A lower bound from overlapping impurity models for a 14-site piece of the square lattice in the Hubbard model

The sites, with one orbital each, lie on a square grid:

     1   2
 3   4   5   6   7
 8   9  10  11  12
        13  14

The 19 nearest-neighbour bonds are 1–2, 3–4–5–6–7, 8–9–10–11–12, 13–14, 1–4, 2–5, 3–8, 4–9, 5–10, 6–11, 7–12, 10–13 and 11–14. The Hamiltonian is H = −t Σ hᵢⱼ + Σ εᵢnᵢ + U Σ nᵢ↑nᵢ↓, where hᵢⱼ = Σσ (c†ᵢσ cⱼσ + h.c.) hops along a bond. Here t = 1 and U = 4, so energies are in units of t. The site energy εᵢ is −3 on sites 2 and 13, and 0 elsewhere.

We bound E₀, the lowest energy of this finite lattice model with 14 electrons, by writing H as small impurity models plus free electrons.

Bounds are rounded outwards (lower ones down, upper ones up). Gaps and their percentages come from the printed numbers.

The one-electron levels are −3.881, −3.587, −2.386, −2.091, −0.889, −0.711, −0.494, −0.274, 0.283, 0.641, 1.094, 1.206, 2.162 and 2.928, so 14 free electrons close a shell below a gap of 0.220. The best determinant found, which breaks spin symmetry with |n↑ − n↓| up to 0.81, gives −14.807 and a matrix-product state of bond dimension 320 gives E₀ ≤ −15.996. The difference, 1.189, serves as the correlation energy.

Let P be the spin-summed density matrix of free electrons at a temperature τ. For τ = 1, the best of seven tried for single sites, the chemical potential is −0.35 and the occupations, each rounded from its full value, are 1.94, 1.92, 1.77, 1.70, 1.26, 1.18, 1.07, 0.96, 0.69, 0.54, 0.38, 0.35, 0.15 and 0.07. In P, site i is tied to just one other orbital, its bath fᵢ ∝ Σ Pᵢⱼcⱼ over j ≠ i. Since 4n↑n↓ = 2(n − 1)² + 2(n − 1), we take from H, for each site, the two-orbital piece 2(nᵢ − 1)² − vΣσ(c†ᵢσfᵢσ + h.c.) + a(nᵢ − 1) + b(Σσ f†ᵢσfᵢσ − 1), with fᵢ normalized. What remains has no interaction, and the lowest energies of all the parts add up to a lower bound, although the fᵢ overlap. A piece's lowest energy is taken over all electron numbers. Below, fᵢ is row i of 100P, rounded and without its smallest entries, for the first of the equivalent sites; v, a and b are tuned; and the slack is the piece's mean in the symmetry-averaged trial state less its bound.

sites | fᵢ ∝ | v | a | b | energy ≥ | slack
1, 14 | 36c₄ + 30c₂ − 5c₁₀ − 4c₈ − 3c₆ + 2c₃ + 2c₉ | 0.47 | 0.75 | 0.07 | −0.4003 | 0.197
2, 13 | 30c₁ + 27c₅ − 6c₄ − 4c₉ − 3c₃ − 3c₆ − 2c₁₀ − 2c₁₁ | 0.46 | −1.81 | 0.04 | −0.6342 | 0.142
3, 12 | 38c₈ + 35c₄ − 6c₁₀ + 4c₉ − 3c₂ + 2c₁ | 0.51 | 0.67 | 0.22 | −0.4412 | 0.162
4, 11 | 36c₁ + 35c₃ + 31c₉ + 30c₅ − 6c₂ + 4c₈ − 4c₁₁ + 3c₁₀ − 2c₁₃ | 0.62 | 0.67 | 0.4 | −0.5993 | 0.197
5, 10 | 34c₆ + 31c₁₀ + 30c₄ + 27c₂ − 6c₁₂ − 5c₈ − 5c₁₄ + 4c₉ + 3c₁₁ + 2c₇ − 2c₁₃ | 0.64 | 0.57 | −0.06 | −0.6542 | 0.233
6, 9 | 37c₇ + 34c₅ + 31c₁₁ − 5c₉ + 4c₁₀ + 4c₁₂ − 4c₁₃ − 3c₁ − 3c₂ + 2c₁₄ | 0.57 | 0.65 | 0.23 | −0.5286 | 0.204
7, 8 | 38c₁₂ + 37c₆ − 5c₁₀ + 4c₁₁ − 4c₁₄ + 2c₅ | 0.49 | 0.68 | 0.26 | −0.4109 | 0.151

The 14 pieces add up to at least −7.3374. H's one-body matrix less theirs has eigenvalues e = −2.33532, −1.88437, −1.48484, −1.34662, −0.77014, −0.76942, −0.76933, −0.76777, −0.76501, −0.67657, −0.60752, −0.60144, −0.31129 and 0.40964, and the remainder is Σ e(n − 1) over those orbitals, plus Σεᵢ + (U/2)(14 − 14) = −6. With 14 electrons Σ e(n − 1) is at least −6.041, so E₀ ≥ −6 − 6.041 − 7.3374 = −19.3784. The 14 pieces' slacks add up to 2.572, which is 76% of the 3.3824 between this and the upper bound. The pieces take so much hopping that the gap at the Fermi level shrinks from 0.220 to almost nothing in the remainder.

With P unrounded, τ sets how far the baths reach. A piece can also be a bond with its baths (orthogonalized to it and each other), any one-body terms and tuned shares of U. Each bound is found and verified in about 0.1 s for sites and 1.0 s for bonds, and gaps are shares of the correlation energy.

τ | neighbours' share of Σ Pᵢⱼ², i ≠ j | E₀ ≥ from 14 sites | gap | E₀ ≥ from 19 bonds | gap
0.1 | 79% | −20.642 | 391% | −18.521 | 212%
0.2 | 83% | −20.124 | 347% | −18.232 | 188%
0.3 | 87% | −19.758 | 316% | −17.991 | 168%
0.5 | 92% | −19.430 | 289% | −17.610 | 136%
0.7 | 95% | −19.322 | 280% | −17.435 | 121%
1 | 97% | −19.303 | 278% | −17.337 | 113%
2 | 99.6% | −19.446 | 290% | −17.412 | 119%

Without baths, the bounds and gaps are −24.350 (703%) for sites, −22.221 (524%) for bonds, −20.335 (365%) for triples and −18.346 (198%) for connected sets of four. At best, −17.337 ≤ E₀ ≤ −15.996. At other U, the best of those temperatures give:

U | best determinant | E₀ ≤ | τ | E₀ ≥ from sites | gap | τ | E₀ ≥ from bonds | gap
0.5 | −26.0708 | −26.1178 | 0.2 | −26.3984 | 597% | 0.1 | −26.2483 | 278%
1 | −24.077 | −24.268 | 0.2 | −24.937 | 350% | 0.1 | −24.632 | 191%
2 | −20.252 | −20.904 | 0.3 | −22.609 | 262% | 0.5 | −21.795 | 137%
8 | −10.654 | −11.709 | 2 | −14.707 | 284% | 2 | −12.678 | 92%